Temple's inequality by Wick ordering in three dimensions

(a) A particle in three dimensions has H = −∇² + V with V = x⁴/2 + x²z²/10 + y⁴ + y²z²/2 + y² + z² (ħ²/2m = 1). E₀ is its lowest energy. Enclose E₀ from the mean and variance of H in a Gaussian.
(b) As in (a), with V = x⁴/2 + x²z²/10 + y⁴ + y²z²/2 + x² + y² + z².

Bounds are rounded outwards (lower ones down, upper ones up), and energy variances are rounded up. Gaps and percentages come from the rounded numbers as printed.

(a) The ground state is unchanged by every reversal of coordinates that keeps V; let E₁ be the next such level. With V₀ = x² + y² + z²,
  V − V₀ = (1/2)(x² − 1)² + y⁴ + x²z²/10 + y²z²/2 − 1/2
V₀'s first such excited state is the one that grows as x² times its Gaussian, at 1 + 1 + 1 + 2 + 2 = 7, so E₁ ≥ 7 − 1/2 = 13/2 = ρ. If E₁ ≥ ρ, then (H − E₀)(H − ρ) ≥ 0, so a state of mean energy η < ρ and variance σ² gives Temple's bounds η − σ²/(ρ − η) ≤ E₀ ≤ η.

If a Gaussian φ² gives x the variance α, the Wick powers :x²: = x² − α, :x³: = x³ − 3αx and :x⁴: = x⁴ − 6αx² + 3α² are orthogonal, with ⟨(:xⁿ:)²⟩ = n!αⁿ. Mixed powers are their products. In them, the constant term of Hφ/φ is η and the rest gives σ².

Take φ = e^(−x²/2 − y² − z²/2), with variances (1/2, 1/4, 1/2). Then
  Hφ/φ = x⁴/2 + x²z²/10 + y⁴ + y²z²/2 − x² − 3y² + 4
    = (1/2):x⁴: + (1/10):x²z²: + :y⁴: + (1/2):y²z²: + (11/20):x²: − (5/4):y²: + (7/40):z²: + 17/5
  σ² = (1/2)²(3/2) + (1/10)²(1/4) + (3/32) + (1/2)²(1/16) + (11/20)²(1/2) + (5/4)²(1/8) + (7/40)²(1/2) ≤ 0.849
with 44% of that from :x⁴:. So η = 17/5 and E₀ ≥ 17/5 − 0.849/(13/2 − 17/5) = 9691/3100 > 3.126.

Take φ = e^(−5x²/8 − 7y²/8 − z²/2), with variances (2/5, 2/7, 1/2). Then
  Hφ/φ = x⁴/2 + x²z²/10 + y⁴ + y²z²/2 − 25x²/16 − 33y²/16 + 4
    = (1/2):x⁴: + (1/10):x²z²: + :y⁴: + (1/2):y²z²: − (5/16):x²: − (11/112):y²: + (32/175):z²: + 8237/2450
  σ² = (1/2)²(384/625) + (1/10)²(4/25) + (384/2401) + (1/2)²(4/49) + (5/16)²(8/25) + (11/112)²(8/49) + (32/175)²(1/2) ≤ 0.386
with 41% of that from :y⁴:. So η = 8237/2450 and E₀ ≥ 8237/2450 − 0.386/(13/2 − 8237/2450) > 3.239.

So 3.239 ≤ E₀ ≤ 3.363, a gap of 3.7% of the zero-point energy. Numerically (uncertified) E₀ ≈ 3.3260. On the same scale the lower bounds 3.126 and 3.239 miss it by 6.0% and 2.6%, and the upper bounds 3.400 and 3.363 by 2.2% and 1.1%.

(b) With V₀ = x² + y² + z²,
  V − V₀ = x⁴/2 + y⁴ + x²z²/10 + y²z²/2
V₀'s first such excited state is the one that grows as x² times its Gaussian, at 1 + 1 + 1 + 2 + 2 = 7, so E₁ ≥ 7 = ρ.

Take φ = e^(−x² − y² − z²/2), with variances (1/4, 1/4, 1/2). Then
  Hφ/φ = x⁴/2 + x²z²/10 + y⁴ + y²z²/2 − 3x² − 3y² + 5
    = (1/2):x⁴: + (1/10):x²z²: + :y⁴: + (1/2):y²z²: − (11/5):x²: − (5/4):y²: + (3/20):z²: + 617/160
  σ² = (1/2)²(3/32) + (1/10)²(1/16) + (3/32) + (1/2)²(1/16) + (11/5)²(1/8) + (5/4)²(1/8) + (3/20)²(1/2) ≤ 0.945
with 64% of that from :x²:. So η = 617/160 and E₀ ≥ 617/160 − 0.945/(7 − 617/160) > 3.555.

Take φ = e^(−3x²/4 − 7y²/8 − z²/2), with variances (1/3, 2/7, 1/2). Then
  Hφ/φ = x⁴/2 + x²z²/10 + y⁴ + y²z²/2 − 5x²/4 − 33y²/16 + 17/4
    = (1/2):x⁴: + (1/10):x²z²: + :y⁴: + (1/2):y²z²: − (1/5):x²: − (11/112):y²: + (37/210):z²: + 22013/5880
  σ² = (1/2)²(8/27) + (1/10)²(1/9) + (384/2401) + (1/2)²(4/49) + (1/5)²(2/9) + (11/112)²(8/49) + (37/210)²(1/2) ≤ 0.282
with 57% of that from :y⁴:. So η = 22013/5880 and E₀ ≥ 22013/5880 − 0.282/(7 − 22013/5880) > 3.657.

So 3.657 ≤ E₀ ≤ 3.744, a gap of 2.3% of the zero-point energy. Numerically (uncertified) E₀ ≈ 3.7217. On the same scale the lower bounds 3.555 and 3.657 miss it by 4.5% and 1.7%, and the upper bounds 3.857 and 3.744 by 3.6% and 0.60%.